Delsarte–Yudin bounds for 240 particles on the sphere S⁷ with the Yukawa repulsion exp(−2.5r)/r

N = 240 classical particles lie on the unit sphere in ℝ⁸, and r is the chord between two. The energy E sums exp(−2.5r)/r over all 28680 pairs, and E₀ is its minimum.

Bounds are rounded outwards (lower ones down, upper ones up). Gaps come from the printed bounds.

Write exp(−2.5r)/r as f(t), with t = x·y = 1 − r²/2. The zonal polynomials of S⁷ are P₁ = t, P₂ = (8t² − 1)/7, P₃ = (10t³ − 3t)/7, P₄ = (40t⁴ − 20t² + 1)/21, P₅ = (56t⁵ − 40t³ + 5t)/21, P₆ = (896t⁶ − 840t⁴ + 180t² − 5)/231, P₇ = (192t⁷ − 224t⁵ + 70t³ − 5t)/33, … By the addition theorem, each structure factor S_k = 1 + (1/120) Σ_pairs P_k(t) is a sum of squares. For h = Σ c_k P_k,
E = 28800 c₀ − 120 h(1) + Σ_pairs (f − h) + 120 Σ_(k≥1) c_k S_k,
so E₀ ≥ 28800 c₀ − 120 h(1) if h ≤ f and c₁, c₂, … ≥ 0.

Where should h touch f? The uniform moments are ⟨t^j⟩ = 0, 1/8, 0, 3/80, 0, 1/64, 0, … If S₁ to S_m vanished, a particle's 239 partners would have Σ t^j = 240⟨t^j⟩ − 1 = −1, 29, −1, 8, −1, 11/4, −1, … up to j = m. Rule m, the Gauss or Radau quadrature for these sums, puts w partners at each root t of a polynomial. As f's derivatives are nonnegative, its Hermite interpolant there is an h ≤ f. Each has c_k ≥ 0, and proves E₀ ≥ 120 Σ w f. The last column is the rule's own 1 + Σ w P_(m+1)(t), which no real configuration can make negative. All entries are calculated from the unrounded t and w.
m | polynomial | t (w) | f(t) | lower bound | S_(m+1)
1 | 239t + 1 | −0.004 (239) | 0.02041 | 585 | −33
2 | (t + 1)(17t − 2) | −1 (26.05), 2/17 (212.95) | 0.003369, 0.02719 | 705 | −35
3 | 33t² + t − 4 | −4/11 (115.74), 1/3 (123.26) | 0.009752, 0.04829 | 849.6 | −8.5
4 | (t + 1)(20t² − 3t − 2) | −1 (5), −1/4 (137.85), 2/5 (96.15) | 0.003369, 0.01214, 0.05903 | 883.9 | −8.4
5 | 70t³ + 10t² − 19t − 1 | −0.573 (42.68), −0.052 (133.33), 0.482 (62.99) | 0.006689, 0.01836, 0.07710 | 910.79 | −1.7
6 | (t + 1)(4t³ − t) | −1 (1), −1/2 (56), 0 (126), 1/2 (56) | 0.003369, 0.007601, 0.02061, 0.08208 | 914.679472 | 0
The rule for m = 7 is the same. Rule 6 has S₈ = 5.0, S₉ = 0, S₁₀ = 0, S₁₁ = 0, S₁₂ = 2.7, and nothing negative up to k = 22, so by duality those degrees add nothing.

The best of 123 numerical descents has, numerically, the same distances around every particle. Its pairs lie at t = −1 (×120), −1/2 (×6720), 0 (×15120), 1/2 (×6720), where f = 0.003369, 0.007601, 0.02061, 0.08208. Its verified energy gives 914.679472 ≤ E₀ ≤ 914.679473. Random positions average 1022.1, so the correlation energy (the amount that the upper bound saves) is 107.4. Relative to the correlation energy, the gap is 307% at degree 1, 195% at 2, 61% at 3, 29% at 4, 3.6% at 5 and under 10⁻⁵% at 6.

This configuration is thus optimal to the accuracy shown. Numerically it has S₁ = 0, S₂ = 0, S₃ = 0, S₄ = 0, S₅ = 0, S₆ = 0, S₇ = 0, S₈ = 5.03.